Kambe's coupling scheme for a Heisenberg magnet on a graph of six sites and twelve bonds

Site i has spin sᵢ and spin vector Sᵢ (ħ = 1). Find the lowest eigenvalue E₀, and the fields h at which the magnetization jumps when −hΣᵢ Sᵢᶻ is added, for
  (a) H = 2S₁·S₄ + 2S₁·S₅ + 2S₁·S₆ + S₂·S₃ + 2S₂·S₄ + 2S₂·S₅ + 2S₂·S₆ + 2S₃·S₄ + 2S₃·S₅ + 2S₃·S₆ + 3S₄·S₅ + 3S₄·S₆, with all spins 1/2
  (b) H = 3S₁·S₄ + 3S₁·S₅ + 3S₁·S₆ + 3S₂·S₃ + 3S₂·S₄ + 3S₂·S₅ + 3S₂·S₆ + 3S₃·S₄ + 3S₃·S₅ + 3S₃·S₆ + 2S₄·S₅ + 2S₄·S₆, with all spins 1/2
  (c) H = S₁·S₄ + S₁·S₅ + S₁·S₆ + 2S₂·S₃ + S₂·S₄ + S₂·S₅ + S₂·S₆ + S₃·S₄ + S₃·S₅ + S₃·S₆ + 5S₄·S₅ + 5S₄·S₆, with spin 1 on site 1; 1/2 on sites 2, 3, 4, 5 and 6
  (d) H = 3S₁·S₄ + 3S₁·S₅ + 3S₁·S₆ + 2S₂·S₃ + 3S₂·S₄ + 3S₂·S₅ + 3S₂·S₆ + 3S₃·S₄ + 3S₃·S₅ + 3S₃·S₆ + 6S₄·S₅ + 6S₄·S₆, with all spins 1/2

(a) Let A = S₂ + S₃, B = S₁ + A, C = S₅ + S₆, D = S₄ + C, S = B + D. Then
  H = S₂·S₃ + 3S₄·C + 2B·D = (1/2)A² − B² − (3/2)C² + (1/2)D² + S² − 15/8.
These squares commute, a group of spin p has the square p(p + 1), and only the triangle rule ties their spins. For each spin of each group, keep the least sum of the terms within it, with the spins of its two parts that reach it:
  For A, spin 0 gives 0; 1 gives 1
  For B, spin 1/2 from (1/2, 0) gives −3/4; 3/2 from (1/2, 1) gives 1 − 15/4 = −11/4
  For C, spin 0 gives 0; 1 gives −3
  For D, spin 1/2 from (1/2, 1) gives −3 + 3/8 = −21/8; 3/2 from (1/2, 1) gives −3 + 15/8 = −9/8
  For S, spin 0 from (3/2, 3/2) gives −11/4 − 9/8 = −31/8; 1 from (3/2, 1/2) gives −11/4 − 21/8 + 2 = −27/8; 2 from (3/2, 1/2) gives −11/4 − 21/8 + 6 = 5/8; 3 from (3/2, 3/2) gives −11/4 − 9/8 + 12 = 65/8

So E₀ = −31/8 − 15/8 = −23/4, at total spin 0. Minimizing each square separately would give −33/4, 43% too low. The slopes of the lower convex hull of the last line are the fields: the magnetization jumps to 1 at h = 1/2, to 2 at h = 4 and to 3 at h = 15/2.

(b) With the same groups,
  H = 3S₂·S₃ + 2S₄·C + 3B·D = (3/2)A² − (3/2)B² − C² − (1/2)D² + (3/2)S² − 3.
The least partial sums are
  For A, spin 0 gives 0; 1 gives 3
  For B, spin 1/2 from (1/2, 0) gives −9/8; 3/2 from (1/2, 1) gives 3 − 45/8 = −21/8
  For C, spin 0 gives 0; 1 gives −2
  For D, spin 1/2 from (1/2, 1) gives −2 − 3/8 = −19/8; 3/2 from (1/2, 1) gives −2 − 15/8 = −31/8
  For S, spin 0 from (3/2, 3/2) gives −21/8 − 31/8 = −13/2; 1 from (3/2, 3/2) gives −21/8 − 31/8 + 3 = −7/2; 2 from (3/2, 3/2) gives −21/8 − 31/8 + 9 = 5/2; 3 from (3/2, 3/2) gives −21/8 − 31/8 + 18 = 23/2

So E₀ = −13/2 − 3 = −19/2, at total spin 0. Minimizing each square separately would give −25/2, 32% too low. The magnetization jumps to 1 at h = 3, to 2 at h = 6 and to 3 at h = 9.

(c) With the same groups,
  H = 2S₂·S₃ + 5S₄·C + B·D = A² − (1/2)B² − (5/2)C² + 2D² + (1/2)S² − 27/8.
The least partial sums are
  For A, spin 0 gives 0; 1 gives 2
  For B, spin 0 from (1, 1) gives 2; 1 from (1, 0) gives −1; 2 from (1, 1) gives 2 − 3 = −1
  For C, spin 0 gives 0; 1 gives −5
  For D, spin 1/2 from (1/2, 1) gives −5 + 3/2 = −7/2; 3/2 from (1/2, 1) gives −5 + 15/2 = 5/2
  For S, spin 1/2 from (1, 1/2) gives −1 − 7/2 + 3/8 = −33/8; 3/2 from (1, 1/2) gives −1 − 7/2 + 15/8 = −21/8; 5/2 from (2, 1/2) gives −1 − 7/2 + 35/8 = −1/8; 7/2 from (2, 3/2) gives −1 + 5/2 + 63/8 = 75/8

So E₀ = −33/8 − 27/8 = −15/2, at total spin 1/2. Minimizing each square separately would give −19/2, 27% too low. The magnetization jumps to 3/2 at h = 3/2, to 5/2 at h = 5/2 and to 7/2 at h = 19/2.

(d) With the same groups,
  H = 2S₂·S₃ + 6S₄·C + 3B·D = A² − (3/2)B² − 3C² + (3/2)D² + (3/2)S² − 15/4.
The least partial sums are
  For A, spin 0 gives 0; 1 gives 2
  For B, spin 1/2 from (1/2, 0) gives −9/8; 3/2 from (1/2, 1) gives 2 − 45/8 = −29/8
  For C, spin 0 gives 0; 1 gives −6
  For D, spin 1/2 from (1/2, 1) gives −6 + 9/8 = −39/8; 3/2 from (1/2, 1) gives −6 + 45/8 = −3/8
  For S, spin 0 from (1/2, 1/2) gives −9/8 − 39/8 = −6; 1 from (3/2, 1/2) gives −29/8 − 39/8 + 3 = −11/2; 2 from (3/2, 1/2) gives −29/8 − 39/8 + 9 = 1/2; 3 from (3/2, 3/2) gives −29/8 − 3/8 + 18 = 14

So E₀ = −6 − 15/4 = −39/4, at total spin 0. Minimizing each square separately would give −57/4, 46% too low. The magnetization jumps to 1 at h = 1/2, to 2 at h = 6 and to 3 at h = 27/2.